13 repelling beads joined by 18 springs

Classical beads a to m move in three dimensions. Each of the springs ab, ai, al, am, bc, cd, ck, de, dj, dl, ef, fg, fm, gh, gk, gl, hi, ij has the energy r²/2, and each of the 78 pairs of beads adds 1/r², r being their distance. Springs can cross. Enclose the lowest energy E₀.

Bounds are rounded outwards (lower ones down, upper ones up), the best c down, and energies in other dimensions up. Unless stated otherwise, gaps come from the printed bounds.

For any w > 0, 1/r² ≥ m(w) − wr²/2 with m = √(2w), and equality at w = 2/r⁴. Giving each pair a weight w leaves Σ m(w) plus a quadratic form in the positions, with the matrix Ω = L − L(w), where L is the springs' graph Laplacian and L(w) that of the weights. So Ω ⪰ 0 proves E₀ ≥ Σ m(w).

Equal weights. The degrees are 4, 2, 3, 4, 2, 3, 4, 2, 3, 2, 2, 3, 2, and det(λ − L) = λ(λ − 1)²(λ − 2)(λ − 4)(λ² − 8λ + 13)(λ³ − 10λ² + 29λ − 23)². Its lowest nonzero root, 1, must cover the eigenvalue 13w of L(w), so w = 0.07692 (rounded down) and E₀ ≥ 30.59.

Paths. There are 18, 36, 24 pairs at graph distances D = 1, 2, 3. Try w = c/D⁴. By Cauchy–Schwarz a pair's r² is at most D times the sum of r² along a shortest path, so it loads each spring there by c/D³, shared equally among such paths. The loads, divided by c, are
ai cd fg: 1 + 5/8 + 4/27 = 1.7731
al dl gl: 1 + 5/8 + 2/27 = 1.6991
ab am de dj gh gk: 1 + 4/8 + 5/27 = 1.6852
bc ck ef fm hi ij: 1 + 3/8 + 4/27 = 1.5231
Loads up to 1 keep Ω ⪰ 0, so c ≈ 0.5640. The unrounded c gives m ≈ 1.0620, 0.2655, 0.1180 and E₀ ≥ 31.50. Testing Ω directly allows c = 0.7056, for 35.24.

Free weights. E is convex in the Gram matrix of the beads, so its minimum in 12 dimensions is easy to find, and its unrounded distances give the best w, here rounded down.
pairs | D | r | w | m | r in 3D
ab am de dj gh gk | 1 | 1.475 | 0.422 | 0.9187 | 1.49–1.79
ai cd fg | 1 | 1.515 | 0.38 | 0.8718 | 1.16–1.61
al dl gl | 1 | 1.418 | 0.494 | 0.9940 | 1.22–1.27
bc ck ef fm hi ij | 1 | 1.411 | 0.504 | 1.0040 | 1.33–1.61
ac af cg df di gi | 2 | 2.194 | 0.0863 | 0.4155 | 2.08–2.65
ad ag dg | 2 | 2.058 | 0.111 | 0.4712 | 1.84–2.50
ah aj bd dk eg gm | 2 | 2.194 | 0.0862 | 0.4152 | 1.58–2.52
bi ce cj fh fk im | 2 | 2.477 | 0.0531 | 0.3259 | 1.78–2.76
bk em hj | 2 | 2.368 | 0.0636 | 0.3567 | 2.10–2.88
bl el hl jl kl lm | 2 | 2.074 | 0.108 | 0.4648 | 1.63–2.10
bm ej hk | 2 | 2.518 | 0.0497 | 0.3153 | 2.58–3.21
cl fl il | 2 | 1.908 | 0.15 | 0.5477 | 1.53–2.23
ae ak bg dh dm gj | 3 | 2.654 | 0.0402 | 0.2835 | 2.29–3.16
be bh eh jk jm km | 3 | 3.093 | 0.0218 | 0.2088 | 2.09–3.60
bf ch cm ei fj ik | 3 | 2.973 | 0.0256 | 0.2263 | 2.92–3.52
bj ek hm | 3 | 2.680 | 0.0387 | 0.2782 | 1.79–2.92
cf ci fi | 3 | 2.720 | 0.0365 | 0.2702 | 2.94–3.22
Ω has the diagonal 1.635, 0.565, 1.059, 1.635, 0.565, 1.059, 1.635, 0.565, 1.059, 0.565, 0.565, 0.42, 0.565, and exact elimination finds only the positive pivots 1.63, 0.361, 0.454, 1.11, 0.320, 0.359, 0.694, 0.01, 0.009, 0.002, 0.002, 0.002. So E₀ ≥ 37.89. Weights of 14 digits (0.01 s) give 37.91, and with the best of 150 descents in 3D,
37.91 ≤ E₀ ≤ 39.57.

Relative to the upper bound, the gap is 23% with equal weights, 20% with paths, 11% with the best c and 4.2% with free weights. The relaxed optimum spans 5 dimensions (numerically), with Σx² = 8.96, 8.96, 6.42, 6.42, 1.10 along its principal axes. The trial has Σx² = 12.9, 11.6, 9.42. Of the gap, from unrounded values, 9.1% is the quadratic form Ω, and the tangents lose 90.9%, led by the rows of ah (14.1%), ai (8.0%) and ab (6.8%). The best energies found in 1D (84.28) and in 2D (43.92) obey the same bound.